Certified bond orders and charges of tetrathiafulvalene in the Hubbard model

The molecule is C₆H₄S₄, with the SMILES C1=CSC(=C2SC=CS2)S1. Its 10 heavy atoms, numbered in that order, have one π orbital each, and the 11 bonds are 1–2–…–9, 1–10, 4–10 and 5–9. The Hamiltonian is H = −t Σ hᵢⱼ + Σ εᵢnᵢ + U Σ nᵢ↑nᵢ↓, where hᵢⱼ = Σσ (c†ᵢσ cⱼσ + h.c.) hops along a bond. Here t = 1 and U = 1, so energies are in units of t. The site energy εᵢ is −1.5 on sulfurs 3, 6, 9 and 10, and 0 elsewhere.

Consider the lowest state of this finite lattice model with 14 π electrons and total spin S = Sᶻ = 0, or the equal mixture if there are several. We bound its expectation values of 11 local operators X, such as h₁₂, n₃, n₁↑n₁↓ and S₁·S₂. A bond's order is ⟨hᵢⱼ⟩/2.

Bounds are rounded outwards (lower ones down, upper ones up). Ratios and percentages come from the printed numbers.

The Hückel levels are −3, −2.653, −1.851 (twice), −1, −0.553, 0.500, 1.351 (twice) and 1.705, so 14 free electrons close a shell below a gap of 0.851. A Lanczos vector of spin 0 over 14,400 determinants shows that the lowest singlet has ⟨H⟩ ≤ −15.7969, against −15.6716 for the best determinant found, a correlation energy of 0.1253. So that singlet's ⟨X⟩ lies between the least and greatest values over all moments that obey its ceiling on ⟨H⟩, make ⟨A†B⟩ a positive semidefinite matrix, and have ⟨A†Z⟩ = 0 for Z = Σnᵢ − 14 and the total Sᶻ and S⁺. They are also invariant under spin rotations and the eight permutations of the atoms that preserve H. A and B run over 1, cᵢσ, nᵢ, nᵢ↑nᵢ↓, cᵢ↑cᵢ↓ and the spins Sᵢ and the families below, together with adjoints, spin-rotated images and i ↔ j.

level | added | moments | ⟨H⟩ ≥ | room under the ceiling | room/correlation energy | seconds for all X
1 | nᵢ↓cᵢ↑ on the 10 atoms | 116 | −15.9159 | 0.1190 | 95% | 2.9
2 | Sᶻᵢcⱼ↑ + S⁻ᵢcⱼ↓ on the 11 bonds; Sᶻᵢcₖ↑ + S⁻ᵢcₖ↓ on the 14 pairs i, k two bonds apart | 445 | −15.8059 | 0.0090 | 7.2% | 17
3 | c†ᵢσ cⱼσ′ and cᵢσ cⱼσ′ on the 11 bonds; c†ⱼ↓cᵢ↑cᵢ↓ on the 11 bonds; nᵢcⱼ↑ on the 11 bonds | 1056 | −15.7988 | 0.0019 | 1.5% | 100
4 | stationarity conditions, ⟨[H, A†B]⟩ = 0, true of any eigenstate, for A and B of the form cᵢ↑ or nᵢ↓cᵢ↑ | 1056 | −15.7986 | 0.0017 | 1.4% | 100

Each end of each interval on ⟨X⟩ has its own verified certificate.

X | free electrons | level 1 | level 2 | level 3 | level 4 | symmetry-averaged trial state
h₁₂ | 1.754 | [1.34, 1.78] | [1.623, 1.715] | [1.6540, 1.6946] | [1.6717, 1.6785] | 1.6769
h₁,₁₀ | 0.696 | [0.57, 0.90] | [0.700, 0.789] | [0.7234, 0.7631] | [0.7420, 0.7443] | 0.7429
h₃₄ | 0.550 | [0.48, 0.78] | [0.543, 0.598] | [0.5577, 0.5820] | [0.5685, 0.5717] | 0.5692
h₄₅ | 1.559 | [1.04, 1.68] | [1.413, 1.555] | [1.4594, 1.5223] | [1.4864, 1.4952] | 1.4929
h₁₂ − h₃₄ | 1.204 | [0.61, 1.23] | [1.043, 1.153] | [1.0807, 1.1281] | [1.1004, 1.1097] | 1.1077
n₁ | 1.096 | [1.065, 1.243] | [1.099, 1.138] | [1.1089, 1.1262] | [1.1167, 1.1183] | 1.1170
n₃ | 1.793 | [1.654, 1.828] | [1.739, 1.785] | [1.7529, 1.7733] | [1.7626, 1.7640] | 1.7636
n₁↑n₁↓ | 0.300 | [0.195, 0.326] | [0.251, 0.288] | [0.2622, 0.2784] | [0.2698, 0.2712] | 0.2705
n₃↑n₃↓ | 0.804 | [0.660, 0.831] | [0.749, 0.793] | [0.7632, 0.7823] | [0.7721, 0.7741] | 0.7734
S₁·S₂ | −0.289 | [−0.55, 0.55] | [−0.363, −0.310] | [−0.3469, −0.3239] | [−0.3365, −0.3337] | −0.3353
S₃·S₄ | −0.028 | [−0.35, 0.35] | [−0.038, −0.018] | [−0.0310, −0.0237] | [−0.0294, −0.0251] | −0.0274

Level 1 proves that bond 1–2 has a higher order than 3–4 and that atom 1 has a negative π charge. Level 2 proves that the interaction lowers ⟨n₁↑n₁↓⟩ and that the interaction lowers ⟨S₁·S₂⟩. Subtracting level 4's intervals of h₁₂ and h₃₄ would give [1.1000, 1.1100], 1.08 times as wide as bounding the difference itself.

A worse trial state raises the ceiling. At level 3 the interval for h₃₄ then grows like this:

ceiling raised by | room | interval | width/√room
0 | 0.0019 | [0.5577, 0.5820] | 0.56
0.002 | 0.0039 | [0.5519, 0.5872] | 0.57
0.005 | 0.0069 | [0.5455, 0.5927] | 0.57
0.03 | 0.0319 | [0.5146, 0.6171] | 0.57

From the first row to the third, the width goes as the room to the power 0.51, near the ½ expected if the least energy at fixed ⟨X⟩ is quadratic in ⟨X⟩.